A wire network of six cells at flux 1/10 per square

· · 1 · ·
· · 2 2 3
· 4 2 2 5
4 4 6 6 5
4 · · · ·

Equal digits mark the unit squares of one cell, and thin wires follow the cells' outlines. With f = 1/10 flux quanta per square, bound the lowest eigenvalue λ of (−i d/ds − a)², where a is the vector potential along a wire and junctions are Kirchhoff. In a superconductor, λ sets the Little–Parks shift of Tc.

Bounds are rounded outwards (lower ones down, upper ones up). Percentages come from the printed bounds.

From the picture's lower left corner, the junctions are at A(2, 4), B(3, 4), C(4, 4), D(2, 3), E(4, 3), F(5, 3), G(2, 2), H(4, 2), I(2, 1), J(4, 1). A ring of length P whose flux is δ from an integer costs at least (2πδ/P)². Share out each wire's kinetic energy among rings:

cells enclosed | wires | P | flux | level | share | share×level ≥
1 | AB AB′ | 4 | 1/10 | π²/400 | 3/5 | 0.0148
3 | CE CF EF | 4 | 1/10 | π²/400 | 1/10 | 0.0024
4 | DG DI GI | 10 | 2/5 | 4π²/625 | 1/2 | 0.0315
5 | EF EH FJ HJ | 6 | 1/5 | π²/225 | 3/10 | 0.0131
6 | GH GI HJ IJ | 6 | 1/5 | π²/225 | 3/10 | 0.0131
1, 2 | AB′ AD BC CE DG EH GH | 10 | 1/2 | π²/100 | 1/5 | 0.0197
2, 3 | AB AD BC CF DG EF EH GH | 10 | 1/2 | π²/100 | 1/5 | 0.0197
3, 5 | CE CF EH FJ HJ | 8 | 3/10 | 9π²/1600 | 1/10 | 0.0055
4, 6 | DG DI GH HJ IJ | 14 | 3/5 | 4π²/1225 | 1/10 | 0.0032
3, 5, 6 | CE CF EH FJ GH GI IJ | 12 | 1/2 | π²/144 | 1/5 | 0.0137
2, 3, 4, 5, 6 | AB AD BC CF DI FJ IJ | 18 | 13/10 | π²/900 | 1/5 | 0.0021
1, 2, 3, 4, 5, 6 | AB′ AD BC CF DI FJ IJ | 20 | 7/5 | π²/625 | 1/5 | 0.0031

No wire's shares may exceed 1 in all, and each wire collects share×level from every ring through it. The phase θ is for later.

wire | cells beside it | ℓ | θ = 2πf∫x dy | share used | cost per probability
AB | 1, 2 | 1 | 0 | 1 | 0.0148 + 0.0197 + 0.0021 = 0.0366
AB′ | 1 | 3 | −π/5 | 1 | 0.0148 + 0.0197 + 0.0031 = 0.0376
AD | 2 | 1 | −2π/5 | 4/5 | 0.0197 + 0.0197 + 0.0021 + 0.0031 = 0.0446
BC | 2 | 1 | 0 | 4/5 | 0.0197 + 0.0197 + 0.0021 + 0.0031 = 0.0446
CE | 2, 3 | 1 | −4π/5 | 3/5 | 0.0024 + 0.0197 + 0.0055 + 0.0137 = 0.0413
CF | 3 | 2 | −π | 1 | 0.0024 + 0.0197 + 0.0055 + 0.0137 + 0.0021 + 0.0031 = 0.0465
DG | 2, 4 | 1 | −2π/5 | 1 | 0.0315 + 0.0197 + 0.0197 + 0.0032 = 0.0741
DI | 4 | 8 | 0 | 1 | 0.0315 + 0.0032 + 0.0021 + 0.0031 = 0.0399
EF | 3, 5 | 1 | 0 | 3/5 | 0.0024 + 0.0131 + 0.0197 = 0.0352
EH | 2, 5 | 1 | −4π/5 | 1 | 0.0131 + 0.0197 + 0.0197 + 0.0055 + 0.0137 = 0.0717
FJ | 5 | 3 | −2π | 1 | 0.0131 + 0.0055 + 0.0137 + 0.0021 + 0.0031 = 0.0375
GH | 2, 6 | 2 | 0 | 1 | 0.0131 + 0.0197 + 0.0197 + 0.0032 + 0.0137 = 0.0694
GI | 4, 6 | 1 | −2π/5 | 1 | 0.0315 + 0.0131 + 0.0137 = 0.0583
HJ | 5, 6 | 1 | −4π/5 | 4/5 | 0.0131 + 0.0131 + 0.0055 + 0.0032 = 0.0349
IJ | 6 | 2 | 0 | 1 | 0.0131 + 0.0032 + 0.0137 + 0.0021 + 0.0031 = 0.0352

The cheapest wire bounds the whole, so λ ≥ 0.0349, set by HJ. From above, London's trial state has constant modulus. If its phase winds (0, 1, 0, 0, 0, 0) times around the cells, its loop currents 2πj obey Kirchhoff's equations, with lengths as resistances and winding − flux as the source:

4j₁ − j₂ = −1/10
−j₁ + 8j₂ − j₃ − j₄ − j₅ − 2j₆ = 1 − 2/5
−j₂ + 4j₃ − j₅ = −1/10
−j₂ + 10j₄ − j₆ = −2/5
−j₂ − j₃ + 6j₅ − j₆ = −1/5
−2j₂ − j₄ − j₅ + 6j₆ = −1/5

Thus j ≈ (−0.01094, 0.05624, −0.01880, −0.03698, −0.03142, −0.02599), and Σj×(right side) ≈ 0.06299. Times 4π², over the total length 29, this gives λ ≤ 0.08575. The windings (0, 1, 0, 1, 0, 0) give the next-lowest value, 0.1280.

Solving on each wire gives an exact count. The levels below k² number Σ⌊kℓ/π⌋ plus the negative pivots of the Hermitian matrix with diagonal Σ cot kℓ and off-diagonals −Σexp(iθ)/sin kℓ.

Here every kℓ is below π, so only the pivots count.

k | pivots, A to J | count
0.2719 | 8.11, 5.15, 6.14, 3.36, 8.21, 2.62, 4.03, 5.17, 2.28, 0.00054 | 0
0.272 | 8.11, 5.15, 6.13, 3.36, 8.21, 2.62, 4.02, 5.17, 2.28, −0.0077 | 1

The count gives 0.073929 ≤ λ ≤ 0.073984. The rings reach 47% of that upper bound, and London's exceeds it by 16%.

The three methods at this and other fields:

flux f | rings' bound, best shares | λ | London's bound | windings
1/20 | 0.0213 | 0.0376 to 0.0377 | 0.0382 | (0, 0, 0, 0, 0, 0)
1/10 | 0.0375 | 0.073929 to 0.073984 | 0.0858 | (0, 1, 0, 0, 0, 0)
1/5 | 0.0221 | 0.0668 to 0.0669 | 0.127 | (0, 1, 0, 1, 1, 0)
3/10 | 0.0224 | 0.0741 to 0.0742 | 0.141 | (0, 1, 0, 1, 1, 1)
2/5 | 0.0396 | 0.0978 to 0.0979 | 0.178 | (0, 2, 0, 1, 1, 1)
1/2 | 0.0287 | 0.0455 to 0.0456 | 0.175 | (0, 2, 1, 2, 1, 1)